Proving Temple's hypothesis for ¹Σ⁺, ³Σ⁺ and ³Π in BHe⁵⁺ at R = 0.5 bohr

Two electrons move in the continuum around fixed nuclei: B and He are a distance R apart, where R = 0.5. In atomic units Ĥ = h₁ + h₂ + 1/r₁₂, with h = −∇²/2 − 5/r_B − 2/r_He. Energies omit the nuclear repulsion, 10/0.5 = 20. The point group is C∞v, of whose rotations about the z axis only multiples of 45° are used to sort the states. In each of the sectors ¹Σ⁺ (totally symmetric), ³Σ⁺ and ³Π (transforming like x), the levels are E₀ ≤ E₁ ≤ …, with each multiplet counted once. How much repulsion must a bound on E₁ keep for Temple's inequality to bound E₀?

Bounds are rounded outwards (lower ones and ρ down, upper ones up). Gaps and widths come from the printed numbers, and the gaps are rounded up.

For a normalized ψ of K symmetrized correlated Gaussians, λ = ⟨Ĥ⟩ is an upper bound and r = (Ĥ − λ)ψ is the residual. If λ < ρ ≤ E₁, then (Ĥ − E₀)(Ĥ − ρ) ≥ 0, which gives Temple's E₀ ≥ λ − ‖r‖²/(ρ − λ). Even with half its kinetic energy, h is certified to stay above −30. So with T the electrons' kinetic energy and any s > 0, Ĥ + c ≥ (T + s)/2 for c = 60 + s/2. Dividing the product by Ĥ + c discounts the residual's short wavelengths, and gives the weighted bound E₀ ≥ λ − μ(ρ + c)/(ρ − λ) for a certified μ ≥ 2⟨r|(T + s)⁻¹|r⟩. Both norms are rounded up far enough to cover the rounding of λ.

The states of h below −2.1 are counted by the eigenvalues above 1 of its Birman–Schwinger kernel. Expanding that in 1300 Sturmians, with a bound on the rest, shows that eigenvalue number 15 is at most 0.881, so there are only 14: 6×σ + 3×π + δ. Gaussian orbitals |i⟩ approximate those, and 5×σ + 3×π + δ more, marked °, allow for correlation. Bounds on their residuals prove h ≥ Σ eᵢ|i⟩⟨i| − 2.1(1 − P), where P projects on all 27. These are the main ones used below, with their radius about the centre of charge, their mean inverse distance from each kind of centre (which shows where they sit) and their e:

orbital | √⟨r²⟩ | ⟨1/r_B⟩ | ⟨1/r_He⟩ | e
1σ | 0.354 | 4.97 | 2.19 | −16.618
2σ | 0.699 | 1.94 | 2.64 | −7.221
1π | 0.873 | 1.52 | 1.34 | −5.527
3σ | 1.13 | 1.41 | 0.99 | −4.930
4σ | 1.8 | 0.81 | 0.95 | −2.971
2π | 1.6 | 0.79 | 0.80 | −2.756
3π | 2.0 | 0.71 | 0.65 | −2.545
6σ | 2.4 | 0.67 | 0.53 | −2.345
7σ° | 1.5 | 1.23 | 1.94 | −1.038
8σ° | 1.7 | 1.26 | 0.91 | −0.746
9σ° | 1.1 | 1.76 | 2.99 | −0.046
10σ° | 0.60 | 3.42 | 2.71 | 7.495
11σ° | 0.55 | 7.87 | 2.02 | 11.394

Without repulsion a configuration has its bare energy, the sum of its e. A state with an electron outside P is only known to lie above −16.618 − 2.1 = −18.718, a ceiling on every bound from these orbitals. Bazley's projection restores part of the repulsion: by Cauchy–Schwarz, 1/r₁₂ is at least the operator that is (Q r₁₂ Q)⁻¹ on a set Q of configurations and 0 elsewhere, so that replacement lowers every level. A bound is set either by an eigenvalue of the matrix inside Q or by something left outside. Q starts from the lowest two configurations. Each later step adds the lowest one outside if that holds the bound down, and otherwise the one that gains most at that step. The first few give a certificate: with their bare energies D on a diagonal and a rounded matrix M ≥ Q r₁₂ Q, completing squares in D + M⁻¹ − x leaves as many negative ones as there are eigenvalues below x. That is done with the exact M⁻¹ and shown rounded, without terms under 0.0005, and rounding M and x can leave it a little below the table's row for the same configurations. The conclusions use each table's last row, and not these short certificates. Each table also shows how far below λ the two bounds on E₀ fall with that ρ, rounded up.

¹Σ⁺ has 11·12/2 (σ⊗σ) + 6·7/2 (π⊗π) + 2·3/2 (δ⊗δ) = 90 configurations. With K = 256 (42 s), λ = −30.2440857, ‖r‖² = 2.37, s = 20, c = 70 and μ = 1.92×10⁻⁶.

added to Q | its bare energy | ρ set by | ρ | ρ − λ | Temple gap | weighted gap
nothing |  | 1σ 2σ | −23.839 | 6.4050857 | 0.371 | 0.0000139
(1σ)² | −16.618 − 16.618 = −33.236 | 1σ 2σ | −23.839 | 6.4050857 | 0.371 | 0.0000139
1σ 2σ | −16.618 − 7.221 = −23.839 | Q's matrix | −22.366 | 7.8780857 | 0.301 | 0.0000117
1σ 4σ | −16.618 − 2.971 = −19.589 | Q's matrix | −22.318 | 7.9260857 | 0.300 | 0.0000116
1σ 7σ° | −16.618 − 1.038 = −17.656 | Q's matrix | −22.250 | 7.9940857 | 0.297 | 0.0000115
1σ 10σ° | −16.618 + 7.495 = −9.123 | Q's matrix | −22.191 | 8.0530857 | 0.295 | 0.0000114
1σ 11σ° | −16.618 + 11.394 = −5.224 | Q's matrix | −22.171 | 8.0730857 | 0.294 | 0.0000114
all 90 |  | Q's matrix | −22.061 | 8.1830857 | 0.290 | 0.0000113

Dropping the repulsion already gives ρ > λ. For the first three, with x = −22.323:

rows of M | rows of M⁻¹, to four decimals | diagonal of D + M⁻¹ − x
0.434  −0.073  −0.023 | 2.3522  0.2655  0.0635 | −8.5608
−0.073  0.696  −0.206 | 0.2655  1.5197  0.1862 | 0.0037
−0.023  −0.206  1.714 | 0.0635  0.1862  0.6067 | 3.3407

The quadratic form is about −8.561(v₁ − 0.031v₂ − 0.007v₃)² + 3.341(v₃ + 0.056v₂)² + 0.0014v₂². Outside Q nothing is below 1σ 3σ at −21.548, so E₁ ≥ −22.323, against the table's −22.318.

³Σ⁺ has 11·10/2 (σ⊗σ) + 6·5/2 (π⊗π) + 2·1/2 (δ⊗δ) = 71 configurations. With K = 256 (38 s), λ = −22.408503, ‖r‖² = 2.49, s = 20, c = 70 and μ = 1.23×10⁻⁵.

added to Q | its bare energy | ρ set by | ρ | ρ − λ | Temple gap | weighted gap
nothing |  | 1σ 3σ | −21.548 | 0.860503 | 2.90 | 0.000693
1σ 2σ | −16.618 − 7.221 = −23.839 | 1σ 3σ | −21.548 | 0.860503 | 2.90 | 0.000693
1σ 3σ | −16.618 − 4.930 = −21.548 | Q's matrix | −20.621 | 1.787503 | 1.40 | 0.000340
1σ 6σ | −16.618 − 2.345 = −18.963 | Q's matrix | −20.594 | 1.814503 | 1.38 | 0.000335
1σ 8σ° | −16.618 − 0.746 = −17.364 | Q's matrix | −20.564 | 1.844503 | 1.35 | 0.000330
1σ 9σ° | −16.618 − 0.046 = −16.664 | Q's matrix | −20.555 | 1.853503 | 1.35 | 0.000329
1σ 11σ° | −16.618 + 11.394 = −5.224 | Q's matrix | −20.545 | 1.863503 | 1.34 | 0.000327
all 71 |  | Q's matrix | −20.508 | 1.900503 | 1.32 | 0.000321

Dropping the repulsion already gives ρ > λ. For the first three, with x = −20.595:

rows of M | rows of M⁻¹, to four decimals | diagonal of D + M⁻¹ − x
0.801  −0.044  −0.010 | 1.2516  0.0543  0.0129 | −1.9924
−0.044  1.084  −0.297 | 0.0543  0.9600  0.1289 | 0.0070
−0.010  −0.297  2.217 | 0.0129  0.1289  0.4684 | 2.1004

The quadratic form is about 2.100(v₃ + 0.006v₁ + 0.061v₂)² − 1.992(v₁ − 0.027v₂)² + 0.0006v₂². Outside Q nothing is below 1σ 4σ at −19.589, so E₁ ≥ −20.595, against the table's −20.594.

³Π has 11·6 (σ⊗π) + 6·2 (π⊗δ) = 78 configurations. With K = 256 (60 s), λ = −20.865869, ‖r‖² = 2.78, s = 20, c = 70 and μ = 1.65×10⁻⁵. This ψ also reaches ³Φ, which Bazley's bound puts above −18.718.

added to Q | its bare energy | ρ set by | ρ | ρ − λ | Temple gap | weighted gap
nothing |  | 1σ 2π | −19.374 | 1.491869 | 1.87 | 0.000560
1σ 1π | −16.618 − 5.527 = −22.145 | 1σ 2π | −19.374 | 1.491869 | 1.87 | 0.000560
1σ 2π | −16.618 − 2.756 = −19.374 | 1σ 3π | −19.163 | 1.702869 | 1.64 | 0.000493
1σ 3π | −16.618 − 2.545 = −19.163 | ceiling | −18.718 | 2.147869 | 1.30 | 0.000394

Dropping the repulsion already gives ρ > λ. For the first three, with x = −18.719:

rows of M | rows of M⁻¹, to four decimals | diagonal of D + M⁻¹ − x
0.897  −0.058  −0.243 | 1.1562  0.0384  0.1436 | −2.2698
−0.058  1.526  0.059 | 0.0384  0.6574  −0.0152 | 0.0024
−0.243  0.059  1.941 | 0.1436  −0.0152  0.5336 | 0.0896

The quadratic form is about −2.270(v₁ − 0.017v₂ − 0.063v₃)² + 0.0987(v₃ − 0.129v₂)² + 0.0014v₂². Outside Q nothing is below the ceiling at −18.718, so E₁ ≥ −18.719, against the table's −18.718.

Below, E₀ is enclosed by λ and the smallest gap. Separate Ritz calculations bound E₁ from above. The width of E₀'s enclosure is given relative to the ionization energy (the ion's ground energy, from a separate trial function, less this level's upper bound: −16.616 + 30.244 = 13.628 for ¹Σ⁺, −16.616 + 22.408 = 5.792 for ³Σ⁺, −16.616 + 20.865 = 4.249 for ³Π).

sector | leading configurations of E₀ → E₁ (uncertified) | E₀ | width | E₁ | E₁ − E₀
¹Σ⁺ | (1σ)² (99%) → 1σ 2σ (97%) | [−30.2440970, −30.2440857] | 0.000083% | [−22.061, −21.967] | [8.183, 8.278]
³Σ⁺ | 1σ 2σ (99%) → 1σ 3σ (98%) | [−22.408824, −22.408503] | 0.0055% | [−20.508, −20.496] | [1.900, 1.913]
³Π | 1σ 1π (98%) → not identified | [−20.866263, −20.865869] | 0.0093% | [−18.718, −18.608] | [2.147, 2.259]

The second Ritz value of ψ's Gaussians, −21.944 in ¹Σ⁺ and −18.560 in ³Π, is above E₁ and would be a false ρ. The lowest triplet is ³Σ⁺, as the same methods give ³Π ≥ −20.866263 and at least −18.718 in every other sector.